Magnetization curves of an Ising model on the Shastry–Sutherland lattice, with J₁, J₂, J₃, J₅ and J₆

The infinite Shastry–Sutherland lattice has sites (1,−2), (−2,−1), (2,1), (−1,2), repeated with periods (6,0) and (0,6), with metric R² = x² + y². Each site has a spin σ = ±1, and H = Σ J σᵢσⱼ, counting each pair once, with couplings labelled by symmetry class.

class | R² | example | pairs per site
1 | 8 | (4,−1) to (2,1) | 1/2
2 | 10 | (2,1) to (−1,2) | 2
3 | 20 | (−2,−1) to (2,1) | 1
5 | 34 | (1,−2) to (−4,1) | 2
6 | 36 | (−4,1) to (2,1) | 2

Bound the least energy per site E₀ at each magnetization M from 0 to 1, for (J₁, J₂, J₃, J₅, J₆) = (−4, 2, −1, −1, 1), (5, 1, 1, 1, 1), (10, 10, 7, 3, 2) and (6, 1, 1, −4, 3).

With spatial averages M = ⟨σ⟩ and C = ⟨σᵢσⱼ⟩, the energy per site is E = (1/2)J₁C₁ + 2J₂C₂ + J₃C₃ + 2J₅C₅ + 2J₆C₆. An inequality that holds in every state of a small cluster can be averaged over all the cluster's symmetry images. That makes it a linear constraint on these moments in any configuration, periodic or not. Below, a, b, c, … are the values on a cluster's sites, in order, and brackets give the classes of their pairs. Coexisting domains of two structures attain the chord between their points (M, E). Kanamori's method proves a chord to be E₀ by writing E minus the chord as a sum of nonnegative terms.

For (−4, 2, −1, −1, 1), E = −2C₁ + 4C₂ − C₃ − 2C₅ + 2C₆. A search of periodic cells suggests these structures, with moments (M, C₁, C₂, C₃, C₅, C₆):
I: σ = +1 only where x − y ≡ 0, 1, 8 mod 9 (12-site cell); (−1/3, 1/3, −1/3, 1/3, 1/3, −1/3); E = −11/3
II: σ = −1 only where x − y ≡ 0, 1, 8 mod 9 (12-site cell); (1/3, 1/3, −1/3, 1/3, 1/3, −1/3); E = −11/3
III: σ = +1 everywhere; (1, 1, 1, 1, 1, 1); E = 1

On the triangle a (1,−2), b (−1,2), c (1,4) [bc in class 1; ab in 3; ac in 6], ⟨(a−b+c)²⟩ = 3 − 2C₁ − 2C₃ + 2C₆ ≥ 1, as the sum is odd, so L₁ = 1 − C₁ − C₃ + C₆ ≥ 0.
On the triangle a (4,−1), b (2,1), c (−1,2) [ab in 1; bc in 2; ac in 5], (b+c−a)² ≥ 1 gives L₂ = 1 − C₁ + C₂ − C₅ ≥ 0.
On (1,−2), (−4,1), (1,4) [ab, bc in 5; ac in 6], (a−b+c)² ≥ 1 gives L₃ = 1 − 2C₅ + C₆ ≥ 0.
On (−2,−1), (2,1), (1,4) [bc in 2; ab in 3; ac in 5], (b+c−a)² ≥ 1 gives L₄ = 1 + C₂ − C₃ − C₅ ≥ 0.
On (1,−2), (2,1), (1,4) [ab, bc in 2; ac in 6], (a+b+c)² ≥ 1 gives L₅ = 1 + 2C₂ + C₆ ≥ 0.
Chord I–II is exact, as E + 11/3 = (2/3)L₁ + (4/3)L₂ + (1/6)L₃ + (1/3)L₄ + (7/6)L₅ ≥ 0.
On (−4,1), (2,1) [in class 6], L₆ = ⟨(1−a)(1−b)⟩ = 1 − 2M + C₆ ≥ 0.
On (2,1), (−1,2) [in class 2], L₇ = ⟨(1−a)(1−b)⟩ = 1 − 2M + C₂ ≥ 0.
Chord II–III is exact, as E − (7M − 6) = L₁ + L₂ + (1/2)L₃ + (1/2)L₆ + 3L₇ ≥ 0.

So in a field, with energy E − hM, M = 1/3 for 0 < h < 7 and M = 1 for h > 7. A linear program at fixed M also bounds E₀, starting from the range that the one-site moment leaves each term alone (Fréchet's inequalities). The table gives its bound at the M of II as larger clusters are admitted, and the gap there, relative to the 34/9 by which II beats a random arrangement with the same M, which has E = 1/9.

M | 1/3 | gap
each term alone (Fréchet) | −7 | 88%
plus L on ≤ 3 sites | −11/3 | 0

For (5, 1, 1, 1, 1), E = (5/2)C₁ + 2C₂ + C₃ + 2C₅ + 2C₆. The candidates are:
IV: σ = −1 only where 3x + y ≡ 1, 11 mod 12 (8-site cell); (0, −1, 0, 1, 0, −1); E = −7/2
V: σ = −1 only at (1,−14), (4,−7), (5,−4), (1,−2), (−16,1), (2,1), (−13,2), (−1,2), (−2,5), (1,10), with periods (6,6), (18,−18) (24-site cell); (1/6, −2/3, 0, 1/3, 0, −2/3); E = −8/3
VI: σ = −1 only at (4,−7), (−4,−5), (−7,−4), (1,−2), (10,−1), (2,1), (5,2), (−5,4), (−2,5), (8,7), (−1,8), (7,10), with periods (18,0), (0,18) (36-site cell); (1/3, −1/3, 1/9, −1/3, 1/9, −1/3); E = −25/18
VII: σ = −1 only at (2,1), (1,4), (−2,5), with periods (6,6), (−6,12) (12-site cell); (1/2, 0, 1/3, 0, 0, 0); E = 2/3
VIII: σ = −1 only where x − y ≡ 1, 2 mod 9 (12-site cell); (2/3, 1/3, 1/3, 1/3, 1/3, 1/3); E = 19/6
III: M = 1, E = 19/2

On the sites of L₁, (a+b+c)² ≥ 1 gives L₈ = 1 + C₁ + C₃ + C₆ ≥ 0.
On a (1,−2), b (−4,1), c (2,1), d (1,4) [ac, cd in 2; ab, bd in 5; ad, bc in 6], ⟨(a+b+c+d−1)²⟩ = 5 − 8M + 4C₂ + 4C₅ + 4C₆ ≥ 1, so L₉ = 1 − 2M + C₂ + C₅ + C₆ ≥ 0.
On a (4,−1), b (2,1), c (−1,2), d (1,4) [ab, cd in 1; bc, bd in 2; ac, ad in 5], ⟨(a+b+c+d−1)²⟩ = 5 − 8M + 4C₁ + 4C₂ + 4C₅ ≥ 1, so L₁₀ = 1 − 2M + C₁ + C₂ + C₅ ≥ 0.
Chord IV–V is exact, as E − (5M − 7/2) = (1/2)L₆ + L₈ + (1/2)L₉ + (3/2)L₁₀ ≥ 0.
On (4,−1), (2,1) [in class 1], L₁₁ = ⟨(1−a)(1−b)⟩ = 1 − 2M + C₁ ≥ 0.
On a (1,−2), b (−2,−1), c (−4,1), d (2,1), e (−1,2), f (1,4) [bc, ef in 1; ab, ad, be, ce, de, df in 2; ae, bd in 3; ac, bf, cf in 5; af, cd in 6], ⟨(a+b+c+d+e+f−1)²⟩ = 7 − 12M + 4C₁ + 12C₂ + 4C₃ + 6C₅ + 4C₆ ≥ 1, so L₁₂ = 3 − 6M + 2C₁ + 6C₂ + 2C₃ + 3C₅ + 2C₆ ≥ 0.
On a (−1,−4), b (1,−2), c (−2,−1), d (4,−1), e (−4,1), f (2,1), g (−1,2), k (1,4), add these lines, whose means follow the arrows:
  −6(a + d + e + k) − 8(b + c + f + g) → −56M
  4(ab + ce + df + gk) → 16C₁
  4(bc + bf + cg + fg) → 16C₂
  4(bg + cf) → 8C₃
  4(af + be + ck + dg) + ad + ae + dk + ek → 20C₅
  4(ag + bk + cd + ef) → 16C₆
Over 2⁸ states the least sum is −28, so L₁₃ = 7 − 14M + 4C₁ + 4C₂ + 2C₃ + 5C₅ + 4C₆ ≥ 0.
Chord V–VI is exact, as E − ((23/3)M − 71/18) = (1/3)L₆ + (1/9)L₈ + (5/6)L₁₁ + (1/9)L₁₂ + (1/3)L₁₃ ≥ 0.
On (−2,−1), (2,1) [in class 3], L₁₄ = ⟨(1−a)(1−b)⟩ = 1 − 2M + C₃ ≥ 0.
On a (−2,−1), b (4,−1), c (2,1), d (−1,2), e (1,4) [bc, de in 1; ad, cd, ce in 2; ac in 3; ae, bd, be in 5; ab in 6], ⟨(a+b+c+d+e−2)²⟩ = 9 − 20M + 4C₁ + 6C₂ + 2C₃ + 6C₅ + 2C₆ ≥ 1, so L₁₅ = 4 − 10M + 2C₁ + 3C₂ + C₃ + 3C₅ + C₆ ≥ 0.
Chord VI–VII is exact, as E − ((37/3)M − 11/2) = (4/3)L₆ + (7/6)L₁₁ + (1/3)L₁₄ + (2/3)L₁₅ ≥ 0.
On (1,−2), (−4,1) [in class 5], L₁₆ = ⟨(1−a)(1−b)⟩ = 1 − 2M + C₅ ≥ 0.
On the sites of L₁₂, ⟨(a+b+c+d+e+f−3)²⟩ = 15 − 36M + 4C₁ + 12C₂ + 4C₃ + 6C₅ + 4C₆ ≥ 1, so L₁₇ = 7 − 18M + 2C₁ + 6C₂ + 2C₃ + 3C₅ + 2C₆ ≥ 0.
Chord VII–VIII is exact, as E − (15M − 41/6) = (4/3)L₆ + (11/6)L₁₁ + (1/3)L₁₄ + L₁₆ + (1/3)L₁₇ ≥ 0.
Chord VIII–III is exact, as E − (19M − 19/2) = 2L₆ + 2L₇ + (5/2)L₁₁ + L₁₄ + 2L₁₆ ≥ 0.
So M = 0 for 0 < h < 5, M = 1/6 for 5 < h < 23/3, M = 1/3 for 23/3 < h < 37/3, M = 1/2 for 37/3 < h < 15, M = 2/3 for 15 < h < 19 and M = 1 for h > 19. At M = 0 the linear program's bound, with Fréchet's inequalities always kept, drops from −7/2 to −203/50 without L₈, −11/3 without L₉ and −23/6 without L₁₀. No other single L matters there.

For (10, 10, 7, 3, 2), E = 5C₁ + 20C₂ + 7C₃ + 6C₅ + 4C₆. The candidates are:
IX: σ = −1 only where x ≡ 1 mod 2 (4-site cell); (0, 1, −1, 1, −1, 1); E = −10
X: σ = −1 only where y ≡ 1, 4, 8, 11 mod 15 (20-site cell); (1/5, −3/5, −1/5, −1/5, 1/5, 1/5); E = −32/5
XI: σ = −1 only where 8x − y ≡ 2, 3, 4, 10, 20, 22, 28, 32 mod 36 (24-site cell); (1/4, −1/6, −1/3, 1/6, 1/6, 0); E = −16/3
XII: σ = −1 only where x − y ≡ 1, 2, 4, 5 mod 9 (12-site cell); (1/3, 1/3, −1/3, 1/3, −1/3, 1/3); E = −10/3
XIII: σ = −1 only where x − y ≡ 1 mod 3 (4-site cell); (1/2, 0, 0, 0, 0, 1); E = 4
VIII: M = 2/3, E = 14
III: M = 1, E = 42

On (2,1), (−1,2), (1,4) [bc in 1; ab, ac in 2], (a+b+c)² ≥ 1 gives L₁₈ = 1 + C₁ + 2C₂ ≥ 0.
On the square a (1,−2), b (−2,−1), c (2,1), d (−1,2) [ab, ac, bd, cd in 2; ad, bc in 3], ⟨(a+b+c+d−1)²⟩ = 5 − 8M + 8C₂ + 4C₃ ≥ 1, so L₁₉ = 1 − 2M + 2C₂ + C₃ ≥ 0.
Chord IX–X is exact, as E − (18M − 10) = 2L₁₂ + L₁₈ + 3L₁₉ ≥ 0.
On a (1,−2), b (2,1), c (−1,2), d (1,4) [cd in 1; ab, bc, bd in 2; ac in 3; ad in 6], ⟨(a+b+c+d−1)²⟩ = 5 − 8M + 2C₁ + 6C₂ + 2C₃ + 2C₆ ≥ 1, so L₂₀ = 2 − 4M + C₁ + 3C₂ + C₃ + C₆ ≥ 0.
On the sites of L₁₃, add:
  −2(a + d + e + k) − 4(b + c + f + g) → −24M
  2(ab + ce + df + gk) → 8C₁
  3(bc + bf + cg + fg) + 2(ac + bd + eg + fk) → 20C₂
  2(bg + cf) → 4C₃
  ad + ae + af + be + ck + dg + dk + ek → 8C₅
  ag + bk + cd + ef → 4C₆
Over 2⁸ states the least sum is −12, so L₂₁ = 3 − 6M + 2C₁ + 5C₂ + C₃ + 2C₅ + C₆ ≥ 0.
Chord X–XI is exact, as E − ((64/3)M − 32/3) = (4/3)L₁₂ + 3L₁₉ + (1/3)L₂₀ + L₂₁ ≥ 0.
On a (−4,1), b (2,1), c (−1,2), d (1,4) [cd in 1; ac, bc, bd in 2; ad in 5; ab in 6], ⟨(a+b+c+d−1)²⟩ = 5 − 8M + 2C₁ + 6C₂ + 2C₅ + 2C₆ ≥ 1, so L₂₂ = 2 − 4M + C₁ + 3C₂ + C₅ + C₆ ≥ 0.
On the sites of L₁₂, ⟨(a+b+c+d+2e+f−2)²⟩ = 13 − 28M + 6C₁ + 18C₂ + 6C₃ + 6C₅ + 4C₆ ≥ 1, so L₂₃ = 6 − 14M + 3C₁ + 9C₂ + 3C₃ + 3C₅ + 2C₆ ≥ 0.
Chord XI–XII is exact, as E − (24M − 34/3) = L₁₂ + (8/3)L₁₉ + (1/3)L₂₁ + (1/3)L₂₂ + (2/3)L₂₃ ≥ 0.
On a (1,−2), b (−2,−1), c (2,1), d (−1,2), e (1,4) [de in 1; ab, ac, bd, cd, ce in 2; ad, bc in 3; be in 5; ae in 6], ⟨(a+b+c+d+e−2)²⟩ = 9 − 20M + 2C₁ + 10C₂ + 4C₃ + 2C₅ + 2C₆ ≥ 1, so L₂₄ = 4 − 10M + C₁ + 5C₂ + 2C₃ + C₅ + C₆ ≥ 0.
Chord XII–XIII is exact, as E − (44M − 18) = L₇ + L₁₀ + L₁₇ + L₁₉ + 2L₂₄ ≥ 0.
Chord XIII–VIII is exact, as E − (60M − 26) = 8L₇ + L₁₁ + 3L₁₄ + 2L₁₇ ≥ 0.
Chord VIII–III is exact, as E − (84M − 42) = 4L₆ + 20L₇ + 5L₁₁ + 7L₁₄ + 6L₁₆ ≥ 0.
So M = 0 for 0 < h < 18, M = 1/5 for 18 < h < 64/3, M = 1/4 for 64/3 < h < 24, M = 1/3 for 24 < h < 44, M = 1/2 for 44 < h < 60, M = 2/3 for 60 < h < 84 and M = 1 for h > 84. At M = 0 the linear program's bound drops from −10 to −13 without L₁₂, −32/3 without L₁₈ and −152/11 without L₁₉. No other single L matters there.

For (6, 1, 1, −4, 3), E = 3C₁ + 2C₂ + C₃ − 8C₅ + 6C₆. The candidates are:
IV: M = 0, E = −8
XIV: σ = −1 only where 2x + y ≡ 0, 2, 7 mod 9 (12-site cell); (1/3, −1/3, 0, 0, 1/3, −1/3); E = −17/3
XV: σ = −1 only at (4,−7), (−1,−4), (7,−2), (2,1), (−7,2), (−2,5), (8,7), (−5,10), with periods (18,0), (0,18) (36-site cell); (5/9, 1/9, 1/9, 1/9, 5/9, 1/9); E = −28/9
III: M = 1, E = 4

On (4,−1), (−1,2), (1,4) [bc in 1; ab, ac in 5], (b+c−a)² ≥ 1 gives L₂₅ = 1 + C₁ − 2C₅ ≥ 0.
On a (−1,−4), b (5,−4), c (1,−2), d (−2,−1), e (4,−1), f (−4,1), g (2,1), k (−1,2), l (5,2), m (1,4), add:
  −(c + e) − 2(a + b + d + g + l) − 3(f + m) − 4k → −22M
  4km + 2(ac + df) → 8C₁
  2(ad + fk + gk + gm) + be − el → 8C₂
  2(ck + lm) → 4C₃
  −(cf + em) − 2(ag + bg + dm + ek) → −10C₅
  2(ab + ak + bl + cm + de + fg + kl) → 14C₆
  bd − dl → 0, in a further class 7, with R² = 58
Over 2¹⁰ states the least sum is −18, so L₂₆ = 9 − 11M + 4C₁ + 4C₂ + 2C₃ − 5C₅ + 7C₆ ≥ 0.
Chord IV–XIV is exact, as E − (7M − 8) = (5/2)L₃ + (3/4)L₁₁ + (1/4)L₂₅ + (1/2)L₂₆ ≥ 0.
On a (1,−2), b (−2,−1), c (−4,1), d (2,1), e (−1,2), f (1,4), add:
  −(c + f) − 2(a + b + d + e) → −10M
  bc + ef → 2C₁
  ab + ad + be + de → 4C₂
  ae + bd → 2C₃
  −cf → −C₅
  af + cd → 2C₆
Over 2⁶ states the least sum is −5, so L₂₇ = 5 − 10M + 2C₁ + 4C₂ + 2C₃ − C₅ + 2C₆ ≥ 0.
Chord XIV–XV is exact, as E − ((23/2)M − 19/2) = (15/4)L₃ + (5/4)L₆ + 2L₁₁ + (1/2)L₂₇ ≥ 0.
Chord XV–III is exact, as E − (16M − 12) = 4L₃ + 2L₆ + 2L₇ + 3L₁₁ + L₁₄ ≥ 0.
So M = 0 for 0 < h < 7, M = 1/3 for 7 < h < 23/2, M = 5/9 for 23/2 < h < 16 and M = 1 for h > 16. At M = 0 the linear program's bound drops from −8 to −116/11 without L₃. No other single L matters there.

The searches whose results were kept took 0.8 s.